Two-electron density-matrix bounds for quartet BH⁻ at 1.5 Å, (5e, 5o)

The bond is stretched from 1.22 to 1.5 Å. H is the Coulomb Hamiltonian of 5 electrons in the 5 natural orbitals of a ⁴A₂ CASSCF/cc-pVTZ solution, with 1 inner orbital (1 a₁) kept full. This finite model is defined by its integrals in double precision, and its lower bounds say nothing about the continuum.

Orbitals (C2v labels; main atomic weights):
1 (a₁): σ; H 1s 51%, B 2s 35%
2 (a₁): σ on B; B 2s 53%, B 2p 39%
3 (b₁), 4 (b₂): B 2pπ
5 (a₁): σ*; B 2p 46%, H 1s 41%

The determinant Φ with occupations |21110⟩ and unpaired spins up lies at −25.0828 hartree. E is H's lowest quartet eigenvalue, in millihartree (mEh) from there, and −E will be called the correlation energy. How closely does each positivity condition bound E, and what does it forbid?

Energy bounds are rounded outwards (lower ones down, upper ones up). The gaps and percentages that follow come from the printed numbers, and are rounded up where marked ≤.

⟨H⟩ is linear in the one- and two-electron density matrices (the moments), so its minimum under conditions that every state obeys is a lower bound, here certified in interval arithmetic. The minimizing moments are called the optimum. With annihilators a, occupations n = a†a and their total N, ⟨B†B⟩ ≥ 0 for any linear combination B of monomials aa (D), a†a† (Q) or a†a (G). With S_z = S = 3/2, the sum rules are ⟨X(N↑ − 4)⟩ = ⟨X(N↓ − 1)⟩ = ⟨XS₊⟩ = 0 for X = 1 or a†a. They fix 6 ↑↑, 4 ↑↓ and 0 ↓↓ electron pairs, and 0, 4 and 6 hole pairs. The 165 distinct moments fill blocks of these sizes.
operators | A₁ | A₂ | B₁ | B₂
D, Q, ΔS_z = 0 | 11 | 2 | 6 | 6
D, Q, ΔS_z = ±1 | 3 | 1 | 3 | 3
G, ΔS_z = 0 | 22 | 4 | 12 | 12
G, ΔS_z = ±1 | 11 | 2 | 6 | 6

H couples Φ by V = 117 mEh to a function with occupations |01112⟩ that lies Δ = 1163 above it, so those two alone reach about Δ/2 − √(V² + Δ²/4) = −12. Full CI (10 ⁴A₂ functions) gives a state Ψ with the leading weights |21110⟩ 0.9751, |01112⟩ 0.0116, |11111⟩ 0.0071, |02111⟩ 0.0042, |10112⟩ 0.0019 and occupations 1.959, 1.002, 1.000, 1.000, 0.038. Ψ proves E ≤ −21.6310 and is numerically exact, so a lower bound's gap to that is its own slack.

In the ladder, Pauli caps each spin orbital at one electron. An eigenvalue is the least value of a condition's mean square over B with coefficients of norm 1, and the last column has those below −10⁻⁵ of the next two conditions, at each optimum.
conditions | E ≥ | gap | gap over −E | seconds | eigenvalues
D | −1017 | 995.369 | 4602% | 0.02 | Q −1.5, G −4.7
D+Pauli | −287 | 265.369 | 1227% | 0.02 | Q −0.55, G −1.7
DQ | −22.631 | 1.000 | 4.6% | 0.03 | G −0.015
DG | −21.6311 | 0.0001 | ≤ 0.00047% | 0.04 | –
DQG | −21.6311 | 0.0001 | ≤ 0.00047% | 0.05 | –

D alone lets orbital 2 [σ on B] hold 2.48 electrons, and Pauli closes 73% of the D gap.

The D+Pauli optimum violates Q, for example on orbitals 2 [σ on B] and 4 [B 2pπ]. For B = a†₂↑a†₄↑, B†B = (1−n₂↑)(1−n₄↑) = 1 − n₂↑ − n₄↑ + n₂↑n₄↑ has the rounded mean 0.000 in Ψ, but −0.474 in that optimum. In all, Q closes 99.6% of the D+Pauli gap. Imposing this inequality alone gains next to nothing. All of Q on these 2 orbitals gives E ≥ −277, or 3.8% of the gain from Q.

The DQ optimum violates G, for example on orbitals 1 [σ], 2 [σ on B] and 5 [σ*]. Take B₁ = a†₅↑a₁↓ and B₂ = a†₂↑a₂↓.
rounded mean of | Ψ | DQ
B₁†B₁ = n₁↓(1−n₅↑) = n₁↓ − n₁↓n₅↑ | 0.975 | 0.971
B₂†B₂ = (1−n₂↑)n₂↓ = n₂↓ − n₂↑n₂↓ | 0.004 | 0.000
B₁†B₂ = a†₁↓a₅↑a†₂↑a₂↓ = −a†₁↓a†₂↑a₅↑a₂↓ | −0.060 | −0.077
In the last column B₂ has a mean square of about zero, which by Cauchy–Schwarz leaves no room for such a cross term. For B = B₁ + 8B₂, ⟨B†B⟩ = 0.971 + 64×0.000 − 16×0.077 = −0.261, against 0.271 in Ψ. In all, G closes 99.99% of the DQ gap. Imposing this 2×2 block alone gives E ≥ −22.032, or 60% of the gain from G. All of G on these 3 orbitals gives E ≥ −21.6311, or 100% of that gain.

The optima's moments, here and above, are uncertified. In this selection, n with no arrow counts both spins, and S is an orbital's spin.
rounded mean of | Ψ | DQG | DQ
n₁ | 1.959 | 1.959 | 1.956
n₂ | 1.002 | 1.002 | 1.007
n₃, n₄ | 1.000 | 1.000 | 0.998
n₅ | 0.038 | 0.038 | 0.041
a†₅↑a†₅↓a₁↓a₁↑ | −0.106 | −0.106 | −0.116
S₃·S₄ | 0.250 | 0.250 | 0.248
S₂·S₃ | 0.243 | 0.243 | 0.245

So −21.6311 ≤ E ≤ −21.6310.